A one-dimensional cluster ABCD with contact forces

The real line holds one particle A of mass 1, one particle B of mass 1, one particle C of mass 5 and one particle D of mass 1. H = Σpᵢ²/2mᵢ + Σgᵢⱼδ(xᵢ − xⱼ) over six pairs (ħ = 1), where g(AB) = −1, g(AC) = −2, g(AD) = −1, g(BC) = −4, g(BD) = −4 and g(CD) = 1. Is ABCD stable, and where is the bottom E of its spectrum?

Decimal bounds, including those on the margin of stability, are rounded outwards (lower ones down, upper ones up). Percentages come from the printed bounds.

A pair of reduced mass μ has the cusp exp(−κ|x|), with κ = −μg: κ(AB) = 1 × 1/2 = 1/2, κ(AC) = 2 × 5/6 = 5/3, κ(AD) = 1 × 1/2 = 1/2, κ(BC) = 4 × 5/6 = 10/3, κ(BD) = 4 × 1/2 = 2 and κ(CD) = −1 × 5/6 = −5/6. So AB is bound at −½ × 1/2 × 1 = −1/4, AC is bound at −½ × 5/3 × 2 = −5/3, AD is bound at −½ × 1/2 × 1 = −1/4, BC is bound at −½ × 10/3 × 4 = −20/3 and BD is bound at −½ × 2 × 4 = −4.

Hall–Post: the internal kinetic energy is the sum of the pairs' relative ones with weights (mᵢ + mⱼ)/8, and each weight divides that pair's energy. Dropping the CD repulsion leaves E ≥ −(1/4)/(1/4) − (5/3)/(3/4) − (1/4)/(1/4) − (20/3)/(3/4) − 4/(1/4) = −262/9 ≥ −29.1112.

Barta: E is at least the least Hψ/ψ of any positive ψ. The product ψ of the six cusps cancels every δ, and decays in each gap at the rate a = Σκ of the pairs spanning it. With vᵢ = −∂ᵢ ln ψ/mᵢ, the twelve orderings up to reflection have
ordering | a | v | Hψ/ψ = −Σ½mv² | probability, rounded to sum to 1
ABCD | 8/3, 15/2, 5/3 | −8/3, −29/6, 7/6, 5/3 | −721/36 | 0.0946
ABDC | 8/3, 15/2, 25/6 | −8/3, −29/6, 10/3, 5/6 | −811/36 | 0.0378
ACBD | 8/3, 7/2, 5/3 | −8/3, −1/6, 11/6, 5/3 | −241/36 | 0.2027
ACDB | 8/3, 7/2, 35/6 | −8/3, −1/6, −7/3, 35/6 | −841/36 | 0.0579
ADBC | 8/3, 10/3, 25/6 | −8/3, −2/3, −5/6, 5/6 | −211/36 | 0.0852
ADCB | 8/3, 10/3, 35/6 | −8/3, −2/3, −1/2, 35/6 | −257/12 | 0.0608
BACD | 35/6, 15/2, 5/3 | −35/6, −5/3, 7/6, 5/3 | −835/36 | 0.0433
BADC | 35/6, 15/2, 25/6 | −35/6, −5/3, 10/3, 5/6 | −925/36 | 0.0173
BCAD | 35/6, 10/3, 5/3 | −35/6, 1/2, 5/3, 5/3 | −245/12 | 0.0973
BDAC | 35/6, 7/2, 25/6 | −35/6, 7/3, −2/3, 5/6 | −781/36 | 0.0371
CABD | 25/6, 7/2, 5/3 | −5/6, 2/3, 11/6, 5/3 | −181/36 | 0.1298
CBAD | 25/6, 10/3, 5/3 | −5/6, 5/6, 5/3, 5/3 | −175/36 | 0.1362
The least value, in BADC, proves E ≥ −925/36 ≥ −25.6945. The probabilities go as 1/Πa, and averaging with their unrounded values gives E ≤ −12.8126.

The v need not be a gradient. Squaring ∂ᵢ + mᵢvᵢ proves E ≥ −max Σ½mv² whenever the separation speeds of two neighbours, before and after their exchange, add up to at least −2g: 2 for AB, 4 for AC, 2 for AD, 8 for BC, 8 for BD and −2 for CD. The optimum rounds to this, with v reversed and negated in mirror images.
ordering | v | Σ½mv²
ABCD | −2.58, −3.97, 1.01, 1.51 | 14.89895
ABDC | −2.36, −3.63, 3.08, 0.58 | 14.95745
ACBD | −2.89, −0.64, 2.38, 3.72 | 14.95145
ACDB | −2.17, −0.05, −2.12, 4.54 | 14.9137
ADBC | −3.36, −2.56, −1.27, 1.44 | 14.91205
ADCB | −2.25, −0.49, −0.42, 4.87 | 14.95075
BACD | −4.69, −1.3, 0.94, 1.31 | 14.9101
BADC | −4.36, −1.09, 2.89, 0.52 | 14.9509
BCAD | −4.66, 0.13, 1.89, 2.13 | 14.95455
BDAC | −4.84, 1.05, −0.93, 0.95 | 14.95275
CABD | −1.32, 0.43, 2.01, 4.12 | 14.9557
CBAD | −1.46, 1.75, 2.17, 3.37 | 14.89315
In ACBD, for instance, AC has 2.25 + 1.75 = 4 with CABD, CB has 3.02 + 4.98 = 8 with ABCD and BD has 1.34 + 6.66 = 8 with ACDB. Hence E ≥ −14.95745.

For an upper bound, let the rate in a gap depend freely on the two groups that it separates: a = 2.7 for A–BCD, 5.2 for B–ACD, 5.3 for C–ABD, 2.5 for D–ABC, 7 for AB–CD, 4.5 for AC–BD and 4.1 for AD–BC.
ordering | probability, rounded to sum to 1 | v | Σ½mv² | contacts Σga
ABCD | 0.1100 | −2.7, −4.3, 0.9, 2.5 | 18.04 | −2.7 − 28 + 2.5 = −28.2
ABDC | 0.0519 | −2.7, −4.3, 1.7, 1.06 | 17.14 | −2.7 − 28 + 5.3 = −25.4
ACBD | 0.1710 | −2.7, −0.36, 2, 2.5 | 9.094 | −5.4 − 18 − 10 = −33.4
ACDB | 0.0822 | −2.7, −0.36, −0.7, 5.2 | 17.73 | −5.4 + 4.5 − 20.8 = −21.7
ADBC | 0.0885 | −2.7, −1.4, −1.2, 1.06 | 8.154 | −2.7 − 16.4 − 21.2 = −40.3
ADCB | 0.0903 | −2.7, −1.4, −0.22, 5.2 | 18.27 | −2.7 + 4.1 − 20.8 = −19.4
BACD | 0.0571 | −5.2, −1.8, 0.9, 2.5 | 20.29 | −5.2 − 14 + 2.5 = −16.7
BADC | 0.0269 | −5.2, −1.8, 1.7, 1.06 | 19.39 | −5.2 − 7 + 5.3 = −6.9
BCAD | 0.0975 | −5.2, 0.22, 1.6, 2.5 | 18.05 | −20.8 − 8.2 − 2.5 = −31.5
BDAC | 0.0419 | −5.2, 0.7, −0.8, 1.06 | 16.89 | −20.8 − 4.5 − 10.6 = −35.9
CABD | 0.0871 | −1.06, 0.8, 2, 2.5 | 8.254 | −10.6 − 4.5 − 10 = −25.1
CBAD | 0.0956 | −1.06, 1.2, 1.6, 2.5 | 7.934 | −21.2 − 4.1 − 2.5 = −27.8
The unrounded entries give E ≤ −13.9108, and sums of 3, 8 and 24 such functions give −14.0735, −14.2116 and −14.2418 (0.92 s).

Against E ≤ −14.2418, relative gaps are 104% for Hall–Post, 80% for Barta and 4.8% for the unrounded v, whose bound is −14.9320 (20 ms). Dropping the CD repulsion lowers that to −16.336. Uncertified, the optimum's multipliers (and the trial state) give probability 0.137 (0.162) to ACBD, 0.127 (0.119) to ABCD and 0.105 (0.105) to BCAD, the trial state's three likeliest orderings, while ⟨δ⟩ is 1.71 (1.68) for AB, 2.12 (2.18) for AC, 1.29 (1.34) for AD, 3.62 (3.52) for BC, 2.31 (2.12) for BD and 1.11 (1.47) for CD.

The same bound on the fragments gives thresholds of at least −10.9203 for A + BCD, at least −9.7094 for D + ABC, −83/12 for AD + BC, −17/3 for AC + BD, at least −5.0295 for C + ABD, at least −1.8350 for B + ACD and −1/4 for AB + CD. So ABCD is stable, by at least 3.3215, or about 23% of |E|.